Quantum Max Cut on a 3-regular triangle-free graph with 12 vertices and 18 edges

On 12 qubits, hᵢⱼ = (1 − SWAPᵢⱼ)/2 projects on a singlet. Bound the top eigenvalue λ of Σ hᵢⱼ over the 18 edges 1–2, 1–10, 1–12, 2–3, 2–6, 3–4, 3–11, 4–5, 4–7, 5–6, 5–9, 6–7, 7–8, 8–9, 8–12, 9–10, 10–11, 11–12.

Bounds are rounded outwards (lower ones down, upper ones up). Percentages come from the printed bounds, and the share of λ that the matching achieves is rounded down.

Any state's score bounds λ from below. A maximum cut, {1,4,6,8,9,11} | {2,3,5,7,10,12}, misses 2–3, 8–9, and scores 16/2 as a product state. Singlets on the matching 1–10, 2–6, 3–11, 4–7, 5–9, 8–12 leave 1/4 on the other edges, and score 6 + 12/4 = 9.

From above, a star of d edges has Σh ≤ (d+1)/2, so the positive parts of 2⟨h⟩ − 1 form a fractional matching. Its dual, yᵢ + yⱼ ≥ 1 with y = 1/2 on every vertex, gives λ ≤ (18 + 6)/2 = 12.

Squares of Hermitian operators are nonnegative, and expand by h² = h and {hᵢⱼ, hᵢₖ} = (hᵢⱼ + hᵢₖ − hⱼₖ)/2. Images are under the 16 symmetries generated by (5 7)(8 9)(10 12), (1 6)(4 11)(5 10)(7 12), (1 4)(2 3)(5 10)(6 11)(7 12) and (1 5 11 7)(2 9 3 8)(4 12 6 10).
  (2 − (h₁,₂ + h₁,₁₀ + h₁,₁₂))² = 4 − 2(h₁,₂ + h₁,₁₀ + h₁,₁₂) − 0.5(h₂,₁₀ + h₂,₁₂ + h₁₀,₁₂), weight 1, 8 images
  (2 − (h₁,₂ + h₂,₃ + h₂,₆))² = 4 − 2(h₁,₂ + h₂,₃ + h₂,₆) − 0.5(h₁,₃ + h₁,₆ + h₃,₆), weight 1, 4 images
The weighted sum is ≥ 0, with constant 8×4 + 4×4 = 48. Dropping non-edges, each coefficient of −h should reach 4:
  8 edges like 1–2: 2×2 = 4
  8 edges like 1–10: 2×2 = 4
  2–3, 8–9: 2×2 = 4
So λ ≤ 48/4 = 12.

Diagonalization certifies 10.6565 ≤ λ ≤ 10.6566. Measured from the lower end, the stars are 13% off and these squares 13%. At level k of a hierarchy, a semidefinite program finds the best sum of squares of degree-k polynomials in Paulis or swaps:
  Pauli level 1 (10 moments): λ ≤ 15.2943, 44% off
  swap level 1 (140 moments): λ ≤ 11.1611, 4.7% off
  Pauli level 2 (140 moments, 0.2 s): λ ≤ 10.7820, 1.2% off
  swap level 1 plus products of two edges (526 moments, 0.8 s): λ ≤ 10.6577, 0.011% off

Uncertified ⟨h⟩ at swap level 1 (in brackets, the top eigenstate), for one edge of each symmetry class: 0.67 (0.71) on 1–2, 0.61 (0.56) on 1–10, 0.48 (0.23) on 2–3.

Total spin 6 scores 0. For each lower total spin S, the top eigenvalue, and its bound from swap level 1 with ⟨hS²⟩ = S(S+1)⟨h⟩ imposed:
  S = 5, irrep [11,1], dimension 12 − 1 = 11: x/2 ≈ 2.781, where x² − 7x + 8 = 0; bound 2.903
  S = 4, irrep [10,2], dimension 66 − 12 = 54: 5.355; bound 5.653
  S = 3, irrep [9,3], dimension 220 − 66 = 154: 7.414; bound 7.948
  S = 2, irrep [8,4], dimension 495 − 220 = 275: 9.098; bound 9.612
  S = 1, irrep [7,5], dimension 792 − 495 = 297: 10.083; bound 10.685
  S = 0, irrep [6,6], dimension 924 − 792 = 132: 10.657; bound 11.141
Only S = 0 and 1 have bounds reaching λ.

By the printed squares alone, the matching achieves 9/12 ≥ 75.0% of λ.